Using the spin of an open shell in a 2-RDM bound: three lone pairs and one unpaired electron of the radical O[N]O

The radical H₂NO₂ (SMILES O[N]O, with its heavy atoms numbered from the left). We keep 7 electrons in 6 localized ROHF/6-31G orbitals of the doublet, and freeze the other 18. Filled in the mean field: 1 = sp(O3), 2 = p(O3), 3 = p(O1). Half filled: 4 = p(N). Empty: 5 = outer π(N–O3), 6 = outer sp(O3). Outer orbitals lie beyond the valence shells.

H = Σ h_pq E_pq + ½ Σ (pq|rs)(E_pq E_rs − δ_qr E_ps), where E_pq = a_p†a_q + b_p†b_q, and a and b annihilate up and down electrons. Our bounds are for this finite model, defined by these rounded integrals, with h_pq = h_qp, (pq|rs) = (qp|rs) = (rs|pq) and all others zero. Repulsion integrals under 8 were replaced by their mean field. All energies are in millihartree.
h11 = −3858, h22 = −3472, h33 = −2665, h44 = −2571, h55 = −1884, h66 = −1957, h16 = 561, h23 = −15, h24 = 158, h25 = 496, h34 = −94, h35 = 43, h45 = −133
(11|11) = 897, (11|22) = 695, (11|33) = 243, (11|44) = 338, (11|55) = 531, (11|66) = 729, (22|22) = 724, (22|33) = 247, (22|44) = 381, (22|55) = 553, (22|66) = 583, (33|33) = 714, (33|44) = 403, (33|55) = 286, (33|66) = 236, (44|44) = 646, (44|55) = 382, (44|66) = 308, (55|55) = 471, (55|66) = 472, (66|66) = 645
(12|12) = 92, (14|14) = 9, (15|15) = 24, (16|16) = 163, (24|24) = 53, (25|25) = 114, (26|26) = 27, (34|34) = 67, (35|35) = 17, (45|45) = 40, (56|56) = 43
(11|16) = −221, (11|23) = −14, (11|24) = −111, (11|25) = −164, (11|34) = 27, (11|35) = 10, (11|45) = 51, (22|16) = −160, (22|23) = −11, (22|24) = −102, (22|25) = −166, (22|34) = 39, (22|35) = 9, (22|45) = 48, (33|23) = −11, (33|24) = 39, (33|34) = −108, (33|35) = −63, (44|16) = −34, (44|23) = 21, (44|24) = 73, (44|25) = −45, (44|34) = 79, (44|35) = −30, (44|45) = −70, (55|16) = −104, (55|24) = −52, (55|25) = −104, (55|34) = 29, (55|45) = 23, (66|16) = −148, (66|23) = −10, (66|24) = −86, (66|25) = −119, (66|34) = 21, (66|45) = 37
(12|14) = −28, (12|15) = −27, (12|26) = −14, (12|56) = 55, (14|15) = 9, (14|56) = −17, (15|26) = 24, (15|56) = −10, (16|24) = 42, (16|25) = 100, (16|45) = −31, (23|24) = 10, (23|34) = 12, (23|45) = −8, (24|25) = 42, (24|34) = 13, (24|35) = −10, (24|45) = −33, (25|34) = −10, (25|45) = −26, (26|46) = −8, (34|35) = 14, (34|45) = −25

How cheaply can we narrow the window on the energy E of the lowest doublet, and how much comes from its spin alone? The variational 2-RDM (two-electron reduced density matrix) lower bound, or bootstrap, is a semidefinite program. Its unknowns are the one- and two-body moments (expectation values), and it minimizes ⟨H⟩ under conditions that the true state meets. The moments that it finds, the minimizer, need not be those of any state. They can be taken real, and averaged over spin rotations and the changes of orbitals' signs that leave H unchanged. For an open shell, averaging over rotations makes the program smaller but the bound weaker. We start with the sum rules ⟨N⟩ = 7, ⟨E_pq N⟩ = 7⟨E_pq⟩ and ⟨S²⟩ = ¾, and with ⟨O†O⟩ ≥ 0 for every O that removes two electrons (the P condition), adds two (Q) or moves one (G). Our plan from the start is to take the state with Sz = S in place of the average over rotations. In the first step we compare that with some cheap conditions, and then we set a target for the gap. At each later step we try further conditions, going on to larger ones, up to a limit, if none gains much. We shortlist them by their results, and from that list keep the cheapest that meets the target, or else the cheapest that gains at least half as much as the best.

For orbital 1, say, α1 = a1†a1, β1 = b1†b1, α1′ = 1 − α1, n1 = E11, m1 = 2 − n1, q1 = n1 − 1, S1 is its spin, and z1, s1 and d1 project on zero, single and double occupation. A configuration lists the number of electrons in each orbital. The upper bound comes from a trial state, here the lowest doublet eigenvector, at −13584.130. Its main configurations, with their weights rounded down, are 222100 98.9%, 112111 0.31%, 022102 0.23%, 202120 0.18%, 212110 0.10%, 112201 0.06%. Numbers are computed in floating point unless they are called proved. Proved bounds are rounded outwards. Unproved energies and gains can be off by 1 in their last digit, as we round them so that they add up. Working uses the printed numbers, an expectation value given without working uses the unrounded moments, and a 0 may be a small number rounded.

Step 1. P, Q and G give −13587.278, which leaves a gap of 3.148. We show a few of the moments, rounded, in units of 10⁻⁴. We mostly pick ones that differ a lot from the trial state's, or that a test below depends on.
moment | meaning | trial state | minimizer
d5 | outer π(N–O3) doubly occupied | 21 | 46
m3n6 | holes in p(O1) times electrons in outer sp(O3) | 0 | 29
S1·S4 | spin correlation of sp(O3) and p(N) | 0 | 17
S4·S5 | spin correlation of p(N) and outer π(N–O3) | −9 | −30
S4·S6 | spin correlation of p(N) and outer sp(O3) | 0 | 16
E52 | an electron from p(O3) to outer π(N–O3) | 69 | 79
E61E52 | electrons from sp(O3) to outer sp(O3) and from p(O3) to outer π(N–O3) | −1062 | −1136
Against the trial state, the minimizer changes the terms of H that move no electrons by +3.26. Among the others, it saves most on moving an electron from p(O3) to outer π(N–O3) (−2.14), then two electrons from sp(O3) and p(O3) to outer π(N–O3) and outer sp(O3) (−1.82), then a pair from p(O3) to outer π(N–O3) (−1.16).

In this step we search separately for inequalities that involve the total spin, and reserve up to two numbered tests for them, even if other kinds of test promise more. To find the other numbered tests, we scan thousands of simple inequalities and equations at the minimizer, and pick a few that it breaks, favouring short ones with a large estimated gain.

(1) Let T = S1 + S6, the spin of sp(O3) and outer sp(O3), and R = S − T. They must couple to spin ½, so T·S = ½(S² + T² − R²) is 0 if T² = 0, and otherwise has these ranges: T² = ¾, −¼ to ¾; T² = 2, −½ to 1. So T² − T·S ≥ 0.
⟨T·R⟩ = ⟨S1·S2 + S1·S3 + S1·S4 + S1·S5 + S2·S6 + S3·S6 + S4·S6 + S5·S6⟩ = −14 + 1 + 17 + 8 + 9 + 2 + 16 + (−6) = 33
With T·S = T² + T·R, ⟨T² − T·S⟩ = ⟨−T·R⟩ = −33, which is impossible. The trial state gives 6.3. Mixing in 33/39.3 ≈ 84% of the trial state would repair it, so alone it can close at most that much of the gap.

(2) While outer π(N–O3) holds one electron, the other orbitals have spin 0 or 1, to make ½ in all. Then S5·S = ½(S² + S5² − (S − S5)²) is ¾ or −¼. So S5·S ≥ −¼ s5.
⟨S5·S⟩ = ⟨¾ s5 + S1·S5 + S2·S5 + S3·S5 + S4·S5 + S5·S6⟩ = ¾(14) + 8 + (−14) + (−1) + (−30) + (−6) = −32.5
⟨¼ s5 + S5·S⟩ = ¼(14) + (−32.5) = −29, which is impossible. The trial state gives 24.4. So alone it can close at most 29/53.4 ≈ 54% of the gap.

(3) An odd number of electrons in sp(O3), p(O1), p(N) and outer sp(O3) leaves a net spin. With Y = m1 + m3 − q4 − n6 and T = S1 − S3 − S4 + S6, Y + 2Tz is odd, so its square is at least 1, and averaging over rotations gives 3Y² + 4T² ≥ 3.
⟨Y²⟩ = ⟨1 + m1 + m3 + n6 + 2 z1 + 2 z3 − s4 + 2 d6 + 2 m1m3 − 2 m1q4 − 2 m1n6 − 2 m3q4 − 2 m3n6 + 2 q4n6⟩ = 10000 + 98 + 20 + 98 + 2(28) + 2(3) − 9966 + 2(31) + 2(22) − 2(10) − 2(154) − 2(8) − 2(29) + 2(7) = 30
⟨T²⟩ = ⟨¾ s1 + ¾ s3 + ¾ s4 + ¾ s6 − 2 S1·S3 − 2 S1·S4 + 2 S1·S6 + 2 S3·S4 − 2 S3·S6 − 2 S4·S6⟩ = ¾(42) + ¾(14) + ¾(9966) + ¾(36) − 2(1) − 2(17) + 2(−27) + 2(−4) − 2(2) − 2(16) = 7409.5
⟨3Y² + 4T² − 3⟩ = 3(30) + 4(7409.5) − 30000 = −272, which is impossible. The trial state gives 55. So alone it can close at most 272/327 ≈ 83% of the gap.

Erdahl's T1 condition is ⟨O†O + OO†⟩ ≥ 0 for any sum O of products of three annihilators. The three-body terms cancel. T2 is like T1, but for products of a creator followed by two annihilators. T2′ extends T2 by letting each of its two squares add its own single annihilators, on any of the same orbitals, to O. Braces limit O to some orbitals. Three sets in braces give the orbitals for each of O's three factors. Doublet or quartet limits O to that spin. We can ask that a few orbitals have a positive reduced density matrix, with only the electron numbers and spins that the other orbitals can complete. Its higher moments are new unknowns, shared with any other condition on those orbitals.
A condition's cost is its number of Lagrange multipliers: one for an equation or inequality, and r(r + 1)/2 for each spin block with r rows, which makes 2034 for P, Q and G. Its least eigenvalue is that of its matrix at the current minimizer, in the moments' units, with a row for each distinct product of operators. Its gain is the rise in the bound when we add it and solve again. A density matrix has a row for each allowed state. Higher moments are chosen to make the least eigenvalue as large as possible, even where kept conditions share them.
Instead of averaging over rotations, we can take the member |ψ⟩ of the multiplet with Sz = S. Its up and down moments are then separate unknowns, the sum rules say that N↑ − 4, N↓ − 3 and S₊ = Σ a_p†b_p annihilate it, and each block has one change in Sz instead of one spin.
To search for good orbitals for a type of condition, we estimate the gains of many choices, solve with up to three of the most promising, and list the best. Other candidates may just take the orbitals of a numbered test. In all we solve with 14 conditions, and list 10.
condition | cost | least eigenvalue | gain
(2) alone | 1 | – | 0.148
(1) alone | 1 | – | 0.331
(3) alone | 1 | – | 0.333
(1) for every choice of orbitals | 15 | – | 0.331
density matrix of {1,3,4,6} | 846 | −0.69 | 0.609
T1 on {1,2,4,5,6} | 875 | −26 | 1.830
T1 on {4,5}{1,2,4,5}{2,3,5,6} | 885 | −27 | 1.760
T2′ on {4,5,6}†{5,6}{1,2,4} | 1252 | −21 | 1.459
quartet T2 on {2,3,4,5,6}†{1,4,5,6}{2,4,5,6} | 1275 | −25 | 1.853
P, Q and G for Sz = S | 5772 | – | 2.441
Taking Sz = S gains most in this table, but we put a low cap on the others' cost. Adding all of T1 instead would gain 2.562 at a cost of 2695. As planned, we take Sz = S from now on, and the gap falls to 0.707. We set a target of 0.07.

Step 2. The unit is now 10⁻⁵.
moment | meaning | trial state | minimizer
m1n6 | holes in sp(O3) times electrons in outer sp(O3) | 1358 | 1452
m3n6 | holes in p(O1) times electrons in outer sp(O3) | 1 | 120
α2 − β2 | spin density of p(O3) | 206 | 226
α4 − β4 | spin density of p(N) | 99620 | 99559
E51E62 | electrons from sp(O3) to outer π(N–O3) and from p(O3) to outer sp(O3) | 2266 | 1731

(4) X = α1′ + β1′ − β6 takes integer values, so X(X − 1) ≥ 0.
⟨½X(X − 1)⟩ = ⟨β6 + α1′β1′ − α1′β6 − β1′β6⟩ = 461 + 259 − 279 − 449 = −8, which is impossible. The trial state gives 16.4.

(5) In a doublet, the spins of p(O1) and p(N) are correlated equally along every axis, since 3 S3z S4z − S3·S4 has spin 2, which can't couple ½ to ½.
⟨3 S3z S4z − S3·S4⟩ = ⟨−½ α3′α4 + ½ β3′α4 + ½ α3′β4 + a3†b4†b3a4 − ½ β3′β4⟩ = −½(22) + ½(36) + ½(11) + 14 − ½(60) = −3.5, which is impossible.

(6) This tests the amplitude for moving two electrons from p(O3) and outer π(N–O3) to sp(O3) and outer sp(O3) with the T1 operators u = a1b1b6 and v = b1b2a5, writing (u,v) for ⟨u†v + vu†⟩.
(u,u) = ⟨α1β1β6 + α1′β1′β6′⟩ = ⟨β6 + α1′β1′ − α1′β6 − β1′β6⟩ = 461 + 259 − 279 − 449 = −8, which is already impossible
(v,v) = ⟨β1β2α5 + β1′β2′α5′⟩ = ⟨α5 + β1′β2′ − β1′α5 − β2′α5⟩ = 566 + 119 − 171 − 362 = 152
(u,v) = ⟨a1†b6†b2a5⟩ = −78
For O = 3u + v, (O,O) = 9(−8) + 152 + 6(−78) = −388, which is impossible. The trial state gives 57.

Spin-resolved P, Q and G count only the part of O|ψ⟩ whose spin equals its Sz = M ≥ 0. With O′ = [S₊, O] and O″ = [S₊, O′], its squared norm is ⟨O†O⟩ − ⟨O′†O′⟩/(2M + 2) + ⟨O″†O″⟩/(2(2M + 2)(2M + 3)). The quadrupole sum rules say that all two-body operators of spin 2 have zero expectation in a doublet.
We solve with 16 conditions, and list 11.
condition | cost | least eigenvalue | gain
(6) alone | 1 | – | 0.039
(4) for every choice of orbitals | 30 | – | 0.002
T2 on {1,2} | 116 | 135 | 0.000
quadrupole sum rules | 120 | – | 0.111
T2 on {1,5}†{1}{2,6} | 176 | −42 | 0.082
T2′ on {1,2} | 216 | 85 | 0.000
T1 on {1}{1,5,6}{2,5,6} | 222 | −42 | 0.087
T2′ on {5,6}†{1}{5,6} | 362 | −18 | 0.030
spin-resolved Q | 786 | −51 | 0.065
spin-resolved P | 786 | −24 | 0.050
spin-resolved G | 3294 | −56 | 0.203
We keep the quadrupole sum rules, and the gap falls to 0.596.

Step 3.
moment | meaning | trial state | minimizer
m1n6 | holes in sp(O3) times electrons in outer sp(O3) | 1358 | 1451
m3n6 | holes in p(O1) times electrons in outer sp(O3) | 1 | 108
n5n6 | electrons in outer π(N–O3) times electrons in outer sp(O3) | 347 | 525
α4 − β4 | spin density of p(N) | 99620 | 99584
α6 − β6 | spin density of outer sp(O3) | 4 | 17

(7) This tests the amplitude for moving a pair from sp(O3) to p(O3) with the T1 operators u = a1b1b6, v = b1a4b4 and w = a2b2b6.
(u,u) = ⟨α1β1β6 + α1′β1′β6′⟩ = ⟨β6 + α1′β1′ − α1′β6 − β1′β6⟩ = 463 + 257 − 271 − 451 = −2, which is already impossible
(v,v) = ⟨β1α4β4 + β1′α4′β4′⟩ = ⟨β1′ − β1′α4 − β1′β4 + α4β4⟩ = 466 − 430 − 85 + 169 = 120
(w,w) = ⟨α2β2β6 + α2′β2′β6′⟩ = ⟨β6 + α2′β2′ − α2′β6 − β2′β6⟩ = 463 + 257 − 128 − 131 = 461
(u,v) = ⟨−a1†b6†b4a4⟩ = −20
(u,w) = ⟨a2†b2†b1a1⟩ = 99
(v,w) = 0
For O = 5u + v − w, (O,O) = 25(−2) + 120 + 461 + 10(−20) − 10(99) − 2(0) = −659, which is impossible. The trial state gives 83.

(8) This tests the amplitude for moving two electrons from p(O3) and outer π(N–O3) to sp(O3) and outer sp(O3) with the T2′ operators u = a5†a1b6, v = a5†b1a6, w = β1′b2 and x = α6b2.
(u,u) = ⟨α1α5′β6 + α1′α5β6′⟩ = ⟨β6 + α1′α5 − α1′β6 − α5β6⟩ = 463 + 112 − 271 − 171 = 133
(v,v) = ⟨β1α5′α6 + β1′α5α6′⟩ = ⟨α6 + β1′α5 − β1′α6 − α5α6⟩ = 480 + 161 − 279 − 124 = 238
(w,w) = ⟨β1′β2 + β1′β2′⟩ = ⟨β1′⟩ = 466
(x,x) = ⟨β2α6 + β2′α6⟩ = ⟨α6⟩ = 480
(u,v) = ⟨−a1†b6†b1a6⟩ = −176
(u,w) = 0
(u,x) = 0
(v,w) = ⟨−a6†b1†b2a5⟩ = 91
(v,x) = ⟨a6†b1†b2a5⟩ = −91
(w,x) = ⟨β1′α6⟩ = 279
For O = 9u + 8v − 3w + 3x, (O,O) = 81(133) + 64(238) + 9(466) + 9(480) + 144(−176) − 54(0) + 54(0) − 48(91) + 48(−91) − 18(279) = −4583, which is impossible. The trial state gives 698.

We solve with 16 conditions, and list 11.
condition | cost | least eigenvalue | gain
(7) alone | 1 | – | 0.020
(8) alone | 1 | – | 0.027
(8) with any coefficients | 10 | −28 | 0.029
T2 on {1,2} | 116 | 130 | 0.000
density matrix of {1,2,6} | 218 | – | 0.044
T2′ on {5,6}†{1}{5,6} | 362 | −11 | 0.012
T2 on {1,2,5}†{1}{1,2,6} | 504 | −33 | 0.081
spin-resolved P | 786 | −4.9 | 0.008
spin-resolved Q | 786 | −35 | 0.044
T1 on {1,6}{1,2,6}{1,4,5,6} | 926 | −40 | 0.164
spin-resolved G | 3294 | −40 | 0.148
The last addition has cut the gain of spin-resolved P from 0.050 to 0.008. We keep T1 on {1,6}{1,2,6}{1,4,5,6}, and the gap falls to 0.432.

Step 4.
moment | meaning | trial state | minimizer
m2n5 | holes in p(O3) times electrons in outer π(N–O3) | 1317 | 1358
m3n6 | holes in p(O1) times electrons in outer sp(O3) | 1 | 99
n5n6 | electrons in outer π(N–O3) times electrons in outer sp(O3) | 347 | 457
α3 − β3 | spin density of p(O1) | 29 | 42
α4 − β4 | spin density of p(N) | 99620 | 99593
Against the trial state, the minimizer changes the terms of H that move no electrons by +0.78. Among the others, it saves most on moving two electrons from sp(O3) and p(O3) to outer π(N–O3) and outer sp(O3) (−0.61).

(9) This tests the amplitude for moving two electrons from p(O3) and outer π(N–O3) to sp(O3) and outer sp(O3) with the T2 operators u = a5†a1a6, v = b6†b2a6, w = b5†a1b6 and x = b5†b2a5.
(u,u) = ⟨α1α5′α6 + α1′α5α6′⟩ = ⟨α6 + α1′α5 − α1′α6 − α5α6⟩ = 478 + 89 − 442 − 98 = 27
(v,v) = ⟨β2α6β6′ + β2′α6′β6⟩ = ⟨α6 − β2′α6 + β2′β6 − α6β6⟩ = 478 − 170 + 110 − 258 = 160
(w,w) = ⟨α1β5′β6 + α1′β5β6′⟩ = ⟨β6 + α1′β5 − α1′β6 − β5β6⟩ = 461 + 122 − 251 − 60 = 272
(x,x) = ⟨β2α5β5′ + β2′α5′β5⟩ = ⟨α5 − β2′α5 + β2′β5 − α5β5⟩ = 555 − 345 + 392 − 215 = 387
(u,v) = ⟨a1†b6†b2a5⟩ = −51
(u,w) = ⟨a5†b6†b5a6⟩ = 71
(u,x) = 0
(v,w) = 0
(v,x) = ⟨−a5†b6†b5a6⟩ = −71
(w,x) = ⟨−a1†b6†b2a5⟩ = 51
For O = 11u + 4v − 3w + x, (O,O) = 121(27) + 16(160) + 9(272) + 387 + 88(−51) − 66(71) + 22(0) − 24(0) + 8(−71) − 6(51) = −1386, which is impossible. The trial state gives 680. So alone it can close at most 1386/2066 ≈ 67% of the gap.

(10) This tests the amplitude for moving two electrons from p(O3) and outer π(N–O3) to sp(O3) and outer sp(O3) with the T1 operators u = b1b4b6 and v = b2b4b5.
(u,u) = ⟨β1β4β6 + β1′β4′β6′⟩ = ⟨β1′ − β1′β4 − β1′β6 + β4β6⟩ = 23
(v,v) = ⟨β2β4β5 + β2′β4′β5′⟩ = ⟨β2′ − β2′β4 − β2′β5 + β4β5⟩ = 12.7
(u,v) = ⟨b1†b6†b5b2⟩ = −19.5
For O = u + v, (O,O) = 23 + 12.7 + 2(−19.5) = −3.3, which is impossible. The trial state gives 1.42.

We solve with 27 conditions, and list 12. From a long list like this one we also drop some at random, but never the best of all.
condition | cost | least eigenvalue | gain
(9) alone | 1 | – | 0.019
(10) with any coefficients | 3 | −2.3 | 0.005
T1 on {4}{1,2}{5,6} | 176 | −2.3 | 0.005
T2′ on {1,2} | 216 | 81 | 0.000
spin-resolved Q | 786 | −29 | 0.040
spin-resolved P | 786 | −4.6 | 0.008
T2 on {1,2,5}†{1,2}{1,2,6} | 1212 | −11 | 0.036
T1 on {1,2,4,5,6} | 2660 | −16 | 0.103
spin-resolved G | 3294 | −25 | 0.115
T2′ on {1,2,5,6}†{1,6}{1,2,5,6} | 6272 | −14 | 0.073
T2 on {1,2,4,5,6}†{1,2}{1,5,6} | 7130 | −16 | 0.101
all of T1 | 8610 | −30 | 0.286
We keep all of T1, and the gap falls to 0.146.

Step 5.
moment | meaning | trial state | minimizer
m1 | holes in sp(O3) | 896 | 910
n6 | electrons in outer sp(O3) | 901 | 916
α2 − β2 | spin density of p(O3) | 206 | 210
α4 − β4 | spin density of p(N) | 99620 | 99612
E61E52 | electrons from sp(O3) to outer sp(O3) and from p(O3) to outer π(N–O3) | −10625 | −10739

We solve with 9 conditions, and list 8.
condition | cost | least eigenvalue | gain
spin-resolved Q | 786 | −0.59 | 0.001
spin-resolved P | 786 | −0.34 | 0.001
density matrices of {1,2,3}, {1,2,4}, {1,2,5} and {1,2,6} | 872 | – | 0.000
T2 on {1,2,3} | 1422 | 5.6 | 0.000
spin-resolved G | 3294 | −1.5 | 0.008
T2′ on {1,2,6}†{4,5,6}{1,4,5,6} | 5744 | −1.1 | 0.002
T2 on {2,3,4,5} | 8432 | −0.41 | 0.001
T2′ on {1,2,3,4,5,6}†{1,2,5,6}{1,3,5,6} | 47970 | −2.2 | 0.025
We keep T2′ on {1,2,3,4,5,6}†{1,2,5,6}{1,3,5,6}, and the gap falls to 0.121.

In one more step we solve with 4 conditions, but the one that we would keep narrows the gap by only 3%. We stop without it.

The bound falls short of the target. All three spin-resolved conditions and the quadrupole sum rules, in place of our additions, would leave 0.440. Leaving out each addition in turn would lose 0.004, 0.000, 0.015 and 0.025. For comparison, P, Q and G for Sz = S would leave 0.152 with all of T1 at a cost of 8610, or 0.013 with all of T2′ at a cost of 109632.

For the conditions that we kept, the Lagrange multipliers write H as a constant plus terms with nonnegative expectation values (a sum-of-squares certificate, too long to print). Rounding them and the trial state, checking in exact arithmetic and rounding the result outwards proves −13584.251 ≤ E ≤ −13584.129.
Evaluating the certificate in the trial state shows where the remaining gap is, rounded so as to add up: 0.002 in P, 0.010 in Q, 0.080 in G, 0.008 in all of T1 and 0.021 in T2′ on {1,2,3,4,5,6}†{1,2,5,6}{1,3,5,6}. The other conditions have under 0.001 each.